Power iteration with two-sided bounds for the four-state quantum Potts model on an open chain of three sites

The bonds ⟨ij⟩ are 1–2, 2–3. Each site has one of four colours. A bond with equal colours has energy J, and each change of one site's colour has amplitude −h. Enclose the lowest eigenvalue E₀ for
  (a) J = 4; h = 1
  (b) J = 6; h = 2 on site 2 and 1 elsewhere
  (c) J = −4; h = 1 on site 2 and 3 elsewhere
  (d) J = 2; h = 1

Bounds are rounded outwards (lower ones down, upper ones up). Percentages come from the rounded numbers as printed.

(a) No off-diagonal element is positive, so by Perron–Frobenius some ground state is nonnegative and has every symmetry. Up to the site permutation (1 3), and renaming the colours, the amplitudes (with their weights) are ψ₁ on AAA (4), ψ₂ on AAB (24), ψ₃ on ABA (12), ψ₄ on ABC (24). The weight w counts the configurations that share an amplitude. H is symmetric for the squared norm Σ wψ², and ⟨H⟩ = Σ wψ(Hψ)/Σ wψ². On the amplitudes, H acts as
  (Hψ)₁ = 8ψ₁ − 6ψ₂ − 3ψ₃
  (Hψ)₂ = −ψ₁ + ψ₂ − ψ₃ − 4ψ₄
  (Hψ)₃ = −ψ₁ − 2ψ₂ − 2ψ₃ − 4ψ₄
  (Hψ)₄ = −4ψ₂ − 2ψ₃ − 3ψ₄

For any positive ψ, E₀ lies between the least and the greatest ratio Hψ/ψ (Collatz–Wielandt), taken entry by entry. A well-chosen constant minus H amplifies the ground state. Apply 6 − H repeatedly, removing common factors. Each row gives valid bounds, rounded outwards, with the first entry that sets each, and the best are kept:
ψ | Hψ | least ratio | greatest ratio
(1, 1, 1, 1) | (−1, −5, −9, −9) | −9.0000 (ψ₃) | −1.0000 (ψ₁)
(7, 11, 15, 15) | (−55, −71, −119, −119) | −7.9334 (ψ₃) | −6.4545 (ψ₂)
(97, 137, 209, 209) | (−673, −1005, −1625, −1593) | −7.7752 (ψ₃) | −6.9381 (ψ₁)
The last ψ has ⟨H⟩ = −15631552/2060608 ≤ −7.5858.

Hence −7.7752 ≤ E₀ ≤ −7.5858, a gap of 2.5% of the trial energy's depth below the best unsymmetrized configuration (at 0). Numerically (uncertified) E₀ ≈ −7.5892, so the lower bound has 98% of the slack.

(b) Now
  (Hψ)₁ = 12ψ₁ − 6ψ₂ − 6ψ₃
  (Hψ)₂ = −ψ₁ + 2ψ₂ − ψ₃ − 6ψ₄
  (Hψ)₃ = −2ψ₁ − 2ψ₂ − 4ψ₃ − 4ψ₄
  (Hψ)₄ = −6ψ₂ − 2ψ₃ − 4ψ₄

Apply 10 − H repeatedly:
ψ | Hψ | least ratio | greatest ratio
(1, 1, 1, 1) | (0, −6, −12, −12) | −12.0000 (ψ₃) | 0.0000 (ψ₁)
(5, 8, 11, 11) | (−54, −66, −114, −114) | −10.8000 (ψ₁) | −8.2500 (ψ₂)
(52, 73, 112, 112) | (−486, −690, −1146, −1110) | −10.2322 (ψ₃) | −9.3461 (ψ₁)
The last ψ has ⟨H⟩ = (−101088 − 1208880 − 1540224 − 2983680)/(10816 + 127896 + 150528 + 301056) = −5742/581 ≤ −9.8829.

Hence −10.2322 ≤ E₀ ≤ −9.8829, a gap of 3.5% of the trial energy's depth below the best unsymmetrized configuration (at 0). Numerically E₀ ≈ −9.8903, so the lower bound has 98% of the slack.

(c) Now
  (Hψ)₁ = −8ψ₁ − 18ψ₂ − 3ψ₃
  (Hψ)₂ = −3ψ₁ − 11ψ₂ − 3ψ₃ − 8ψ₄
  (Hψ)₃ = −ψ₁ − 6ψ₂ − 2ψ₃ − 12ψ₄
  (Hψ)₄ = −8ψ₂ − 6ψ₃ − 7ψ₄

Apply −6 − H repeatedly:
ψ | Hψ | least ratio | greatest ratio
(1, 1, 1, 1) | (−29, −25, −21, −21) | −29.0000 (ψ₁) | −21.0000 (ψ₃)
(23, 19, 15, 15) | (−571, −443, −347, −347) | −24.8261 (ψ₁) | −23.1333 (ψ₃)
(433, 329, 257, 257) | (−10157, −7745, −6005, −5973) | −23.5411 (ψ₂) | −23.2412 (ψ₄)
The last ψ has ⟨H⟩ = −134107328/5725504 ≤ −23.4227.

Hence −23.5411 ≤ E₀ ≤ −23.4227, a gap of 0.77% of the trial energy's depth below the best unsymmetrized configuration (at −8). Numerically E₀ ≈ −23.4237, so the lower bound has over 99% of the slack.

(d) Now
  (Hψ)₁ = 4ψ₁ − 6ψ₂ − 3ψ₃
  (Hψ)₂ = −ψ₁ − ψ₂ − ψ₃ − 4ψ₄
  (Hψ)₃ = −ψ₁ − 2ψ₂ − 2ψ₃ − 4ψ₄
  (Hψ)₄ = −4ψ₂ − 2ψ₃ − 3ψ₄

Apply 3 − H repeatedly:
ψ | Hψ | least ratio | greatest ratio
(1, 1, 1, 1) | (−5, −7, −9, −9) | −9.0000 (ψ₃) | −5.0000 (ψ₁)
(4, 5, 6, 6) | (−32, −39, −50, −50) | −8.3334 (ψ₃) | −7.8000 (ψ₂)
(22, 27, 34, 34) | (−176, −219, −280, −278) | −8.2353 (ψ₃) | −8.0000 (ψ₁)
(121, 150, 191, 190) | (−989, −1222, −1563, −1552) | −8.1833 (ψ₃) | −8.1466 (ψ₂)
The last ψ has ⟨H⟩ = (−478676 − 4399200 − 3582396 − 7077120)/(58564 + 540000 + 437772 + 866400) ≤ −8.1658.

Hence −8.1833 ≤ E₀ ≤ −8.1658, a gap of 0.21% of the trial energy's depth below the best unsymmetrized configuration (at 0). Numerically E₀ ≈ −8.16584, so the lower bound has over 99% of the slack.